The vertical singlet–triplet gap of thionyl fluoride, by partitioning

Thionyl fluoride, F₂OS, has the SMILES FS(F)=O, whose order numbers its heavy atoms. The conformer taken has these (x, y, z) in Å and their images under x → −x: F1 (1.16, −0.21, 0.74), S2 (0, 0.51, −0.10), O4 (0, −0.10, −1.39). Ĥ is the Coulomb Hamiltonian of 24 electrons (18 more are frozen) in 14 orbitals: 3a″² 8a′² 9a′² 4a″² 10a′² 11a′² 5a″² 12a′² 6a″² 13a′² 7a″² 14a′² of Hartree–Fock (RHF) in cc-pVDZ, and the lowest 2 of the 3 virtual combinations closest to the STO-3G space. Its rounded integrals define a finite-basis problem, not the continuum one. Energies are in mEh, with totals counted from E(RHF) = −671.196 Eh. The Fock levels are 3a″ −1646, 8a′ −1458 (67% on O4), 9a′ −982 (40% on S2), 4a″ −808, 10a′ −786, 11a′ −761, 5a″ −709, 12a′ −698 (37% on O4), 6a″ −672, 13a′ −602 (51% on O4), 7a″ −551 (77% on O4), 14a′ −494 (50% on O4), 8a″ 212 (64% on S2) and 15a′ 271 (61% on S2). Percentages are uncertified weights of orbitals on atoms and, below, of vectors in excitations i → a of the RHF determinant (only the largest are listed). The active orbitals are then relaxed to minimize the mean energy of the two states below (CASSCF), and keep their names.

Bound G = E(triplet) − E(singlet) between the lowest states of each spin in these orbitals (labels in Cs), from growing sets of perturbatively selected configurations. Bounds are rounded outwards. Widths are taken from the printed bounds; other table entries, intermediate steps and diagnostics use unrounded values.

As an exception, the bounds on G come from the printed bounds on the two energies. The Ritz bound U is rounded up.

Each set starts from the heaviest configuration in its spin's lowest state, as found by an untimed diagonalization. The kept configurations give a Ritz bound U, with residual r. Replacing Ĥ's block among the others by anything smaller gives a lower bound, as a small Schur complement. Two choices are a flat floor q, and a scaled diagonal U + κ(D − U), with D each configuration's mean energy. The best q and κ are found from that whole block, and proved by Cholesky factorizations. For small r, the scaled bound is usually about U − e₂/κ, where e₂ = Σr²/(D − U) is the second-order correction.

The singlet (1617 ¹A′ states) starts from RHF's occupations. Its largest second-order terms are 10.5 (13a′ 7a″ → 8a″ 15a′), 5.89 (7a″² → 8a″²) and 5.65 (7a″ 14a′ → 8a″ 15a′). With a residual norm of 282.06 and q = 285, the flat bound is 147.11 − √(137.89² + 282.06²) ≈ −166.9.
kept | ms | U | ‖r‖ | q | flat bound | e₂ | κ | scaled bound | state that limits κ
1 | 940 | 9.3 | 282 | 285 | −166.9 | 66.3 | 0.50 | −100.9 | 56% 7a″ → 8a″
6 | 890 | −8.2 | 243 | 307 | −143.6 | 46.5 | 0.54 | −85.8 | 36% 7a″ → 8a″
27 | 890 | −30.1 | 184 | 408 | −101.6 | 20.4 | 0.59 | −64.5 | 52% 5a″ → 8a″
102 | 860 | −46.5 | 84.6 | 466 | −63.8 | 3.59 | 0.61 | −52.9 | 13% 6a″² → 8a″²
289 | 870 | −49.2 | 42.2 | 511 | −52.9 | 0.716 | 0.65 | −50.5 | 22% 5a″ 6a″ 13a′ → 8a″² 15a′
728 | 1600 | −49.89 | 14.8 | 1297 | −50.08 | 0.0711 | 0.68 | −50.01 | 12% 5a″² 12a′ → 8a″² 15a′
With 289 kept, the scaled bound is 0.53 under the uncertified −49.971, and the flat one 2.9.

The triplet (2064 ³A″ states) starts from 14a′ → 8a″. Its largest second-order terms are 5.56 (12a′ 14a′ → 8a″ 15a′), 4.62 (13a′ 7a″ 14a′ → 8a″² 15a′) and 4.49 (12a′ 13a′ → 8a″ 15a′). With a residual norm of 269.72 and q = 273, the flat bound is 247.11 − √(25.89² + 269.72²) ≈ −23.9.
kept | ms | U | ‖r‖ | q | flat bound | e₂ | κ | scaled bound | state that limits κ
1 | 2500 | 221.3 | 270 | 273 | −23.9 | 71.2 | 0.26 | 59.6 | 86% 13a′ → 8a″
8 | 2400 | 208.6 | 236 | 278 | −8.9 | 47.7 | 0.32 | 91.2 | 85% 13a′ → 8a″
31 | 2000 | 188.8 | 189 | 291 | 19.7 | 23.0 | 0.44 | 138.7 | 84% 13a′ → 8a″
120 | 2100 | 173.8 | 118 | 307 | 4.6 | 7.62 | 0.54 | 158.8 | 79% 13a′ → 8a″
359 | 1800 | 167.4 | 50.2 | 543 | 154.3 | 1.16 | 0.63 | 165.2 | 24% 11a′ 6a″ → 8a″²
931 | 3000 | 166.29 | 15.6 | 798 | 165.84 | 0.0895 | 0.67 | 166.14 | 28% 6a″ 13a′ → 8a″²
With 359 kept, the scaled bound is 0.99 under the uncertified 166.190, and the flat one 12. Ignoring the signs outside the kept 359, as Gershgorin's discs do, would cut κ from 0.63 to −1.13.

Factorizations show that no other symmetry of either spin in this space falls below its bound. Row by row, with the better lower bound, G lies in [50.3, 322.2], [99.4, 294.4], [168.8, 253.3], [205.3, 226.7], [214.4, 217.9] and [216.03, 216.30]. The last is [5.8784, 5.8859] eV, with a width of 0.12% of the uncertified |G| = 216.2 mEh. In this space the singlet is lower, as row 1 is the first to show.

Varying S2–O4 (moving its two sides rigidly), with new orbitals and about 45% kept:
S2–O4 | singlet | energy | triplet | energy | G
1.20 Å | ¹A′, 97% RHF's occupations | [73.396, 73.491] | ³A″, 95% 14a′ → 8a″ | [322.45, 322.64] | [248.959, 249.244]
1.43 Å | ¹A′, 95% RHF's occupations | [−50.01, −49.89] | ³A″, 95% 14a′ → 8a″ | [166.14, 166.29] | [216.03, 216.30]
1.90 Å | ¹A′, 83% RHF's occupations | [37.427, 37.451] | ³A′, 59% 14a′ → 15a′ | [130.968, 130.983] | [93.517, 93.556]
2.30 Å | ¹A′, 74% RHF's occupations | [112.961, 112.972] | ³A′, 96% 13a′ → 15a′ | [89.093, 89.096] | [−23.879, −23.865]

So G falls at each step from 1.20 Å to 2.30 Å, and it has opposite signs at 1.90 Å and 2.30 Å.